Four particles of charge −1 and one of charge 2 in a parabolic dot, at coupling 0.02

In the 3D continuum and in oscillator units, H = Σ (pᵢ² + rᵢ²)/2 + 0.02Σ qᵢqⱼ/rᵢⱼ, with each pair counted once, q = −1 for four particles and q = 2 for one, and no exchange symmetry imposed. Bound the lowest energy E.

Final and intermediate bounds are rounded outwards (lower ones down, upper ones up). Gaps come from the printed numbers.

1. Hall and Post's identity. Σ pᵢ² = ((Σ pᵢ)² + Σ (pᵢ − pⱼ)²)/5, and the same holds for positions. A pair has r = rᵢⱼ, −i∇ = (pᵢ − pⱼ)/2 and g = (5/2)qᵢqⱼ times the coupling. H is the centre of mass, at 3/2, plus 2/5 of a sum over pairs of h = −∇² + r²/4 + g/r, with g = 0.05 for six −− pairs and −0.1 for four +− pairs. Replacing each h by its lowest level bounds E from below. That is an s level, so only s levels count here. At g = 0 the first two are 3/2 and 7/2. In the first, ⟨1/r⟩ = √(2/π), which is between 0.79788 and 0.79789, ⟨r⟩ is twice that, and 1/r has the variance 1 − 2/π < 0.3634.

2. Shared kinetic energy and Bazley. An attraction can take a share t of the kinetic energy, which makes a hydrogen atom at −g²/(4t) and leaves an oscillator scaled by √(1 − t). By Cauchy–Schwarz, a repulsion lifts the lowest level by at least g/⟨r⟩, up to the next s level (Bazley).
g = 0.05: h ≥ 1.5 + min(0.05/(2·0.79789), 2) ≥ 1.5313326
g = −0.1: h ≥ 1.5·√0.94 − 0.1²/(4·0.06) ≥ 1.4126372
So E ≥ 3/2 + 2.4·1.5313326 + 1.6·1.4126372 ≥ 7.435417.

3. Temple's inequality. In the ground state at g = 0, h has the mean 3/2 + g√(2/π) and the variance g²(1 − 2/π). If the mean is below the second s level, the lowest is at least mean − variance/(second − mean). A repulsion only raises levels, and for an attraction, Weyl's inequality bounds the second s level by the oscillator's second plus the atom's first.
g = 0.05: the second s level is at least 3.5, and the mean is between 1.5398942 and 1.5398943, so h ≥ 1.5398942 − 0.3634·0.05²/(3.5 − 1.5398943) ≥ 1.5394307.
g = −0.1: the second s level is at least 3.5·√0.96 − 0.1²/(4·0.04) ≥ 3.366, and the mean is between 1.4202115 and 1.4202116, so h ≥ 1.4202115 − 0.3634·0.1²/(3.366 − 1.4202116) ≥ 1.4183438.
So E ≥ 3/2 + 2.4·1.5394307 + 1.6·1.4183438 ≥ 7.463983.

4. A squeezed Gaussian. Any state's mean energy bounds E from above. Take the ground state without charges, and multiply the variance of each relative (Jacobi) mode by some u, which makes its energy 0.75(u + 1/u). A pair whose variance is multiplied by s has ⟨1/r⟩ = √(2/π)/√s. A like pair has its group's factor. The variance of a +− pair comes from each particle's offset from its group's centre, with the share (n − 1)/(2n) for a group of n, and the rest from the centres' separation. Take u = 1.005 for the three modes within the negative charges and 0.974 for the motion of one sign against the other. A +− pair's variance is then multiplied by (3/8)·1.005 + (5/8)·0.974 = 0.985625.
The relative oscillators give 0.75·(3·(1.005 + 1/1.005) + 0.974 + 1/0.974) ≤ 6.0005766, and the charges 0.02·√(2/π)·(6/√1.005 − 8/√0.985625) ≤ −0.0330814. So E ≤ 3/2 + 6.0005766 − 0.0330814 ≤ 7.467496.

Result: 7.463983 ≤ E ≤ 7.467496. Relative to the attraction in the free ground state, 4·0.04·√(2/π) ≈ 0.128, the gaps are 25.1% (shared kinetic energy and Bazley) and 2.7% (Temple). So the charges lower the energy from 15/2.

Second case. H = Σ (pᵢ² + rᵢ²)/2 + 0.05Σ qᵢqⱼ/rᵢⱼ, with each pair counted once, q = −1 for four particles and q = 2 for one, and no exchange symmetry imposed.

1. Hall and Post's identity. H is the centre of mass, at 3/2, plus 2/5 of a sum over pairs of h = −∇² + r²/4 + g/r, with g = 0.125 for six −− pairs and −0.25 for four +− pairs.

2. Shared kinetic energy and Bazley.
g = 0.125: h ≥ 1.5 + min(0.125/(2·0.79789), 2) ≥ 1.578331
g = −0.25: h ≥ 1.5·√0.86 − 0.25²/(4·0.14) ≥ 1.279435
So E ≥ 3/2 + 2.4·1.578331 + 1.6·1.279435 ≥ 7.33509.

3. Temple's inequality.
g = 0.125: the second s level is at least 3.5, and the mean is between 1.599735 and 1.599736, so h ≥ 1.599735 − 0.3634·0.125²/(3.5 − 1.599736) ≥ 1.596746.
g = −0.25: the second s level is at least 3.5·√0.91 − 0.25²/(4·0.09) ≥ 3.165, and the mean is between 1.300528 and 1.300529, so h ≥ 1.300528 − 0.3634·0.25²/(3.165 − 1.300529) ≥ 1.288346.
So E ≥ 3/2 + 2.4·1.596746 + 1.6·1.288346 ≥ 7.39354.

4. A squeezed Gaussian. Take u = 1.01 for the three modes within the negative charges and 0.94 for the motion of one sign against the other. A +− pair's variance is then multiplied by (3/8)·1.01 + (5/8)·0.94 = 0.96625.
The relative oscillators give 0.75·(3·(1.01 + 1/1.01) + 0.94 + 1/0.94) ≤ 6.003096, and the charges 0.05·√(2/π)·(6/√1.01 − 8/√0.96625) ≤ −0.086502. So E ≤ 3/2 + 6.003096 − 0.086502 ≤ 7.41660.

Result: 7.39354 ≤ E ≤ 7.41660. Relative to the attraction in the free ground state, 4·0.1·√(2/π) ≈ 0.319, the gaps are 25.6% (shared kinetic energy and Bazley) and 7.2% (Temple). So the charges lower the energy from 15/2.

Third case. H = Σ (pᵢ² + rᵢ²)/2 + 0.1Σ qᵢqⱼ/rᵢⱼ, with each pair counted once, q = −1 for four particles and q = 2 for one, and no exchange symmetry imposed.

1. Hall and Post's identity. H is the centre of mass, at 3/2, plus 2/5 of a sum over pairs of h = −∇² + r²/4 + g/r, with g = 0.25 for six −− pairs and −0.5 for four +− pairs.

2. Shared kinetic energy and Bazley.
g = 0.25: h ≥ 1.5 + min(0.25/(2·0.79789), 2) ≥ 1.65666
g = −0.5: h ≥ 1.5·√0.73 − 0.5²/(4·0.27) ≥ 1.05011
So E ≥ 3/2 + 2.4·1.65666 + 1.6·1.05011 ≥ 7.1561.

3. Temple's inequality.
g = 0.25: the second s level is at least 3.5, and the mean is between 1.69947 and 1.69948, so h ≥ 1.69947 − 0.3634·0.25²/(3.5 − 1.69948) ≥ 1.68685.
g = −0.5: the second s level is at least 3.5·√0.82 − 0.5²/(4·0.18) ≥ 2.822, and the mean is between 1.10105 and 1.10106, so h ≥ 1.10105 − 0.3634·0.5²/(2.822 − 1.10106) ≥ 1.04825, and step 2's value stays.
So E ≥ 3/2 + 2.4·1.68685 + 1.6·1.05011 ≥ 7.2286.

4. A squeezed Gaussian. Take u = 1.02 for the three modes within the negative charges and 0.88 for the motion of one sign against the other. A +− pair's variance is then multiplied by (3/8)·1.02 + (5/8)·0.88 = 0.9325.
The relative oscillators give 0.75·(3·(1.02 + 1/1.02) + 0.88 + 1/0.88) ≤ 6.01316, and the charges 0.1·√(2/π)·(6/√1.02 − 8/√0.9325) ≤ −0.18699. So E ≤ 3/2 + 6.01316 − 0.18699 ≤ 7.3262.

Result: 7.2286 ≤ E ≤ 7.3262. Relative to the attraction in the free ground state, 4·0.2·√(2/π) ≈ 0.638, the gaps are 26.7% (shared kinetic energy and Bazley) and 15.3% (Temple). So the charges lower the energy from 15/2.